Necessary and sufficient conditions for the finite-range well r(1 − r)² to bind

In the continuum in three dimensions, H = −∇² − g v(r) (ħ = 1, mass ½), with v(r) = r(1 − r)² for r < 1 and v = 0 beyond. For angular momenta ℓ = 0, 1, 2, 4, 5, 6 and 10, bound the coupling at which the first bound state appears.

Bounds and their coefficients are rounded outwards (lower bounds down, sufficient couplings up). The table of lower bounds and the errors come from the printed numbers.

With t = ln r and λ = ℓ + ½, a sector binds exactly when some w(t), which stands for √r times the radial function, has ∫(w′² + λ²w²) dt < g∫q w² dt, where q = r²v. Hölder's inequality and the sharp Sobolev inequality on the line then require g^p I(p) ≥ C(2λ)^(2p−1), with I(p) = ∫q^p dt and C = p^p Γ(p)²/((p − 1)^(p−1) Γ(2p)) (Glaser–Martin–Grosse–Thirring). p = 1 is Bargmann's condition.

I(1) = ∫₀¹ [r² − 2r³ + r⁴] dr = 1/3 − 1/2 + 1/5 = 1/30 ≈ 0.0333333, so g ≥ 60λ
I(5/4) ≈ 0.0127223, so g ≥ 84.666λ^(6/5)
I(3/2) ≈ 0.00497280, so g ≥ 87.655λ^(4/3)
I(2) = ∫₀¹ [r⁵ − 4r⁶ + 6r⁷ − 4r⁸ + r⁹] dr = 1/6 − 4/7 + 3/4 − 4/9 + 1/10 = 1/1260 ≈ 0.000793651, so g ≥ 81.975λ^(3/2)
I(3) = ∫₀¹ [r⁸ − 6r⁹ + 15r¹⁰ − 20r¹¹ + 15r¹² − 6r¹³ + r¹⁴] dr = 1/9 − 3/5 + 15/11 − 5/3 + 15/13 − 3/7 + 1/15 = 1/45045 ≈ 0.0000222000, so g ≥ 68.705λ^(5/3)
I(4) = ∫₀¹ [r¹¹ − 8r¹² + 28r¹³ − 56r¹⁴ + 70r¹⁵ − 56r¹⁶ + 28r¹⁷ − 8r¹⁸ + r¹⁹] dr = 1/12 − 8/13 + 2 − 56/15 + 35/8 − 56/17 + 14/9 − 8/19 + 1/20 = 1/1511640 ≈ 6.61533×10⁻⁷, so g ≥ 60.166λ^(7/4)
I(6) = ∫₀¹ [r¹⁷ − 12r¹⁸ + 66r¹⁹ − 220r²⁰ + 495r²¹ − 792r²² + 924r²³ − 792r²⁴ + 495r²⁵ − 220r²⁶ + 66r²⁷ − 12r²⁸ + r²⁹] dr = 1/18 − 12/19 + 33/10 − 220/21 + 45/2 − 792/23 + 77/2 − 792/25 + 495/26 − 220/27 + 33/14 − 12/29 + 1/30 = 1/1556878050 ≈ 6.42311×10⁻¹⁰, so g ≥ 50.793λ^(11/6)
p → ∞ is Hardy's bound. q peaks at r ≈ 0.600, where dq/dr = 3r² − 8r³ + 5r⁴ vanishes, and q ≤ 0.03456 gives g ≥ 28.935λ².

The resulting lower bounds on g are:
ℓ | p = 1 | 5/4 | 3/2 | 2 | 3 | 4 | 6 | ∞
0 | 30.0 | 36.85 | 34.7 | 28.9 | 21.6 | 17.8 | 14.2 | 7.23
1 | 90.0 | 137 | 150.5 | 150.5 | 135 | 122 | 106 | 65.1
2 | 150 | 254 | 297 | 324.0 | 316 | 299 | 272 | 180
4 | 270 | 514 | 651 | 782 | 842.7 | 836 | 800 | 585
5 | 330 | 654 | 850 | 1057 | 1177 | 1188 | 1156 | 875
6 | 390 | 800 | 1063 | 1358 | 1555 | 1592 | 1570 | 1222
10 | 630 | 1422 | 2015 | 2789 | 3459 | 3684 | 3784 | 3190

Martin's s-wave condition is g² ∫v dr ∫r²v dr ≥ 1. Here ∫v dr = 1/2 − 2/3 + 1/4 = 1/12 ≈ 0.0833333 and ∫r²v dr = 1/4 − 2/5 + 1/6 = 1/60 ≈ 0.0166667, so g ≥ 26.8.

Any trial w gives a sufficient coupling, the left side's integral over the right's. Calogero's has a kink at r = R, and the Sobolev optimizers are smooth.
ℓ = 0: √min(r/R, R/r) with R = 0.52 gives 1/0.024511, or 40.8. √sech(ln(r/0.48)) gives (3π/8)/0.0306777, or 38.5.
ℓ = 1: min(r/R, R/r)^(3/2) with R = 0.55 gives 3/0.015626, or 192. sech(3 ln(r/0.51)/2) gives 4/0.0254285, or 157.4.
ℓ = 2: min(r/R, R/r)^(5/2) with R = 0.56 gives 5/0.011265, or 444. sech(5 ln(r/0.54)/2) gives (20/3)/0.02004405, or 332.7.
ℓ = 4: min(r/R, R/r)^(9/2) with R = 0.58 gives 9/0.0070754, or 1273. sech²(9 ln(r/0.55)/4) gives (72/5)/0.0168375, or 855.3.
ℓ = 5: min(r/R, R/r)^(11/2) with R = 0.59 gives 11/0.0059305, or 1855. sech³(11 ln(r/0.55)/6) gives (704/35)/0.0167014, or 1204.4.
ℓ = 6: min(r/R, R/r)^(13/2) with R = 0.59 gives 13/0.0050963, or 2551. sech³(13 ln(r/0.56)/6) gives (832/35)/0.0147889, or 1607.4.
ℓ = 10: min(r/R, R/r)^(21/2) with R = 0.59 gives 21/0.0032358, or 6490. sech⁵(21 ln(r/0.57)/10) gives (512/11)/0.01223849, or 3803.3.

A validated node count gives the true thresholds, and relative errors are measured from the middle of its interval. The table has them for the better upper bound and for the best finite p above. Its last columns share out the latter's loss, unless that is negligible, between the two inequalities, in the true state (uncertified).
ℓ | between | upper bound's error | p | its error | Hölder's share | Sobolev's
0 | 37.369 and 37.370 | 3.0% | 5/4 | 1.4% | 88% | 12%
1 | 155.42 and 155.43 | 1.3% | 2 | 3.2% | 76% | 24%
2 | 330.54 and 330.55 | 0.65% | 2 | 2.0% | 77% | 23%
4 | 852.09 and 852.10 | 0.38% | 3 | 1.1% | 76% | 24%
5 | 1198.84 and 1198.85 | 0.46% | 4 | 0.90% | 70% | 30%
6 | 1603.10 and 1603.11 | 0.27% | 4 | 0.69% | 73% | 27%
10 | 3796.89 and 3796.90 | 0.17% | 6 | 0.34% | 70% | 30%